A ground-state bootstrap for a spin-½ chain of period two with XXX, ZXZ, XZ and Z terms

Each cell n ∈ ℤ has two spins ½, with Pauli matrices (Xₙ, Yₙ, Zₙ) and (X′ₙ, Y′ₙ, Z′ₙ), and

H = Σₙ [−X′ₙXₙ₊₁X′ₙ₊₁ − 1.5 Z′ₙXₙ₊₁Z′ₙ₊₁ − X′ₙZₙ₊₁ + 0.5 Zₙ].

Without a trial state, bound ⟨Zₙ⟩ and the energy per cell, e, in every translation-invariant ground state.

Bounds are rounded outwards (lower ones down, upper ones up). Widths and percentages come from the printed bounds.

A ground state is stationary and no local operator A can lower its energy, so ⟨[H, A]⟩ = 0 and ⟨A†[H, A]⟩ ≥ 0. For example,

[H, Xₙ] = 2i(0.5Yₙ − X′ₙ₋₁Yₙ),
[H, Zₙ] = 2i(X′ₙ₋₁YₙX′ₙ + 1.5Z′ₙ₋₁YₙZ′ₙ),
[H, X′ₙ] = 2i(−1.5Z′ₙ₋₁XₙY′ₙ − 1.5Y′ₙXₙ₊₁Z′ₙ₊₁),
[H, Z′ₙ] = 2i(Y′ₙZₙ₊₁ + X′ₙ₋₁XₙY′ₙ + Y′ₙXₙ₊₁X′ₙ₊₁).

A semidefinite program over locally translation-invariant density matrices on five spins (ordered 1, 1′, 2, …) gives only ⟨Zₙ⟩ ≥ −1. Each line adds one equation, or the real part of one inequality, rescaled and with its strings translated to the origin. It was picked for its gain and brevity, from up to 12 violated ones tried at that step. Its value at the previous optimum and the program's new bound follow.
- A = Z′₁ − 2iZ₁Y′₁ − 2Z₁Z′₁: ⟨8Z₁ + 8X₁X′₁ + 9X′₁Z₂ − 4Z₁Z₂ − 4Z₁X′₁Z₂ + 10X′₁X₂X′₂ + 12Z′₁X₂Z′₂ − 4Z₁X₂X′₂ − 4Z₁X′₁X₂X′₂⟩ ≥ 0 (was −12.00), and still ⟨Zₙ⟩ ≥ −1.
- A = Z₁X′₁Y₂: ⟨2Z₁X₂ − Z₁X′₁X₂ − 2Z₁Z₂X′₂ + 2X′₁Y₂Y₃⟩ = 0 (was 1.88), and now ⟨Zₙ⟩ ≥ −0.956.
- A = Z₁Y′₁Y₂Y′₂Z₃: ⟨2Z₁Y′₁Y₂Z′₂ − 3Z₁X′₁Z₂X′₂Z₃ + Z₁Y′₁X₂Y′₂Z₃ − 2Z₁Z′₁Z₂Z′₂Z₃⟩ = 0 (was 3.44), and now ⟨Zₙ⟩ ≥ −0.951.
- A = Z′₁ − iY′₁Z₂: ⟨4X′₁Z₂ + 6X′₁X₂X′₂ + 3Z′₁X₂Z′₂ − 4X′₁X₂Z₃⟩ ≥ 4 (was 2.95), and now ⟨Zₙ⟩ ≥ −0.927.

Starting afresh from ⟨Zₙ⟩ ≤ 1:
- A = 2X₂ + iX′₁Y₂: ⟨5Z₁ − 4X′₁ − 10X′₁Z₂ − 2X′₁X₂X′₂ − 3Z′₁X₂Z′₂⟩ ≤ −8 (was 5.00), and still ⟨Zₙ⟩ ≤ 1.
- A = Y₁X′₁Z₂: ⟨X₁X′₁Z₂ − 2Y₁Y₂X′₂ + 2X′₁Z₂Z₃ − 2X′₁X₂X′₂Z₃⟩ = 0 (was 1.90), and now ⟨Zₙ⟩ ≤ 0.830.
- A = X′₁Y₂: ⟨2X₁ − 2Z₁X′₁ − X′₁X₂ − 3Z′₁X₂Y′₂Y₃⟩ = 0 (was −1.04), and now ⟨Zₙ⟩ ≤ 0.792.
- A = Z₁Y′₁Y₂Y′₂Z₃: ⟨2Z₁Y′₁Y₂Z′₂ − 3Z₁X′₁Z₂X′₂Z₃ + Z₁Y′₁X₂Y′₂Z₃ − 2Z₁Z′₁Z₂Z′₂Z₃⟩ = 0 (was −1.95), and now ⟨Zₙ⟩ ≤ 0.745.

Starting afresh from e ≤ 2.760:
- A = Y′₁ − 3X₁Y′₁: ⟨9Z₁ − 38X′₁Z₂ + 12X′₁X′₂ + 18Z′₁Z′₂ + 12X₁X′₁Z₂ − 40X′₁X₂X′₂ − 60Z′₁X₂Z′₂ + 12X₁X′₁X₂X′₂ + 18X₁Z′₁X₂Z′₂⟩ ≤ 0 (was 144.05), and now e ≤ 1.555.
- A = Y′₁ + 2X₁Y′₁: ⟨2Z₁ − 9X′₁Z₂ − 4X′₁X′₂ − 6Z′₁Z′₂ − 4X₁X′₁Z₂ − 10X′₁X₂X′₂ − 15Z′₁X₂Z′₂ − 4X₁X′₁X₂X′₂ − 6X₁Z′₁X₂Z′₂⟩ ≤ 0 (was 34.60), and now e ≤ 0.312.
- A = 2X₂ + iX′₁Y₂: ⟨5Z₁ − 4X′₁ − 10X′₁Z₂ − 2X′₁X₂X′₂ − 3Z′₁X₂Z′₂⟩ ≤ −8 (was 11.82), and now e ≤ −0.082.

The state may be averaged over complex conjugation and over the Pauli strings that commute with H, which settles many equations. With the remaining ones that fit the window (for single strings A within it), and the inequalities of all A on k adjacent spins, the bounds are as follows. Widths are those of e, relative to the estimate |e| ≈ 2.31049 from the trial state below.

spins | k | equations | ⟨Zₙ⟩ | e | width / |e| | time
4 | 1 | 2 | −0.975 to 0.963 | −2.960 to 0.001 | 128% | 0.1 s
5 | 2 | 15 | −0.903 to 0.666 | −2.6927 to −1.060 | 71% | 0.5 s
6 | 3 | 66 | −0.719 to −0.305 | −2.321 to −1.983 | 15% | 12 s

A matrix-product state of bond dimension 32 has ⟨Zₙ⟩ = −0.7018 and proves e ≤ −2.31049. On five spins:

conditions | ⟨Zₙ⟩
equations only | −1 to 1
equations, k = 1 | −0.960 to 0.873
equations, k = 2 | −0.903 to 0.666
e ≤ −2.31049 only | −0.855 to 0.424
equations, k = 2, e ≤ −2.31049 | −0.776 to 0.346

On five spins positivity alone gives e ≥ −2.7597, and commutators raise that to −2.6927, closing about 15% of its gap to −2.31049. Without a trial state, the best bounds are −0.719 ≤ ⟨Zₙ⟩ ≤ −0.305 and −2.321 ≤ e ≤ −1.983. They come from the first table's row for six spins. The programs' certificates are not printed.